Two electrons on a ring with a sideways force

Two electrons (ħ = m = 1) move in the continuum on a ring of circumference 16, with −8 ≤ x ≤ 8, in the potential v(x) = −0.5 cos(πx/8). They have the softened Coulomb repulsion w(r) = 2/√(r² + 0.25) along the chord r = (16/π)|sin(πΔx/16)|. E is the lowest singlet without flux. What does a flux Φ of half a quantum do?

Bounds, including those on w and one-electron levels, are rounded outwards (lower ones down, upper ones up). Gaps come from the printed numbers.

The lowest one-electron levels are:
Φ | orbital | free wavenumber | energy to first order in v | certified at least
0 | 1 | 0 | 0 + 0 | −0.367
0 | 2, 3 | ±(1/8)π | 0.077 + 0 ± 0 | −0.110, 0.122
0 | 4, 5 | ±(1/4)π | 0.308 + 0 ± 0 | 0.334, 0.459
½ | 1, 2 | ±(1/16)π | 0.019 + 0 ± 0.250 | −0.367, −0.110
Dropping w gives E ≥ −2 × 0.367 = −0.734, and w ≥ w(16/π) ≥ 0.390 raises that to −0.344.

A preliminary trial state gives E ≤ 0.19. Bazley's inequality w ≥ P[P(w + c)⁻¹P]⁻¹P − c holds for any projection P and shift c > 0. If P keeps the orbital products with energy under the cutoff 0.19 + c, all others stay at or above 0.19, and a finite matrix gives the bound. For the orbitals (1,1) alone, ⟨w⟩ ≈ 1.768 would become 1/0.70202 − 0.15 ≈ 1.274 at c = 0.15. The cutoff 0.34 keeps nine singlets and gives 0.179. The final trial state's main configurations in the first eight orbitals have these uncertified weights.
orbitals | energy | in that matrix's lowest state | in the final trial state
(1,3) | −0.367 + 0.122 = −0.245 | 0.3617 | 0.3606
(1,1) | −2 × 0.367 = −0.734 | 0.3336 | 0.3351
(2,2) | −2 × 0.110 = −0.220 | 0.3005 | 0.2992
(2,4) | −0.110 + 0.334 = 0.224 | 0.0021 | 0.0023
(3,3) | 2 × 0.122 = 0.244 | 0.0012 | 0.0013
(1,5) | −0.367 + 0.459 = 0.092 | 0.0009 | 0.0009
(3,5) | 0.122 + 0.459 = 0.581 | left out | 0.0002
all others | – | under 0.0005 | 0.0004

Rayleigh–Ritz gives upper bounds, and gaps are relative to w's effect, 0.914.
c | cutoff | states | lower | upper | gap | time
0.15 | 0.34 | 9 | 0.17977 | 0.18058 | 0.089% | 40 ms
1 | 1.19 | 27 | 0.180012 | 0.180046 | 0.0037% | 40 ms
3 | 3.19 | 67 | 0.180022 | 0.180038 | 0.0018% | 50 ms
At the fixed cutoff 1.19, c = 0.05 gives 0.179987, c = 0.5 gives 0.180003, c = 1 gives 0.180012 and c = 1.1 gives only the omitted states' 1.19 − 1.1 = 0.09. Altogether 0.180022 ≤ E ≤ 0.180038.

The same method encloses the other states.
state | bound without w | main orbitals and weight | lower | upper | minus E
lowest triplet at Φ = 0 | −0.477 | (1,2), 81% | 0.1845205 | 0.1845276 | [0.0044825, 0.0045056]
lowest singlet at Φ = ½ | −0.734 | (1,3), 35% | 0.180852 | 0.180869 | [0.000814, 0.000847]
lowest triplet at Φ = ½ | −0.477 | (1,2), 80% | 0.1836480 | 0.1836551 | [0.0036100, 0.0036331]
The flux raises the ground state by between 0.000814 and 0.000847. The ground state is a singlet at both fluxes.

Other repulsions give:
w | ground state at Φ = 0 | at Φ = ½ | shift
0.2/√(r² + 0.25) | singlet [−0.56877, −0.56876] | singlet [−0.56876, −0.56875] | [0.00000, 0.00002]
0.5/√(r² + 0.25) | singlet [−0.37334, −0.37332] | singlet [−0.37328, −0.37327] | [0.00004, 0.00007]
1/√(r² + 0.25) | singlet [−0.14435, −0.14434] | singlet [−0.14411, −0.14410] | [0.00023, 0.00025]
3/√(r² + 0.25) | singlet [0.45238, 0.45239] | triplet [0.45303, 0.45304] | [0.00064, 0.00066]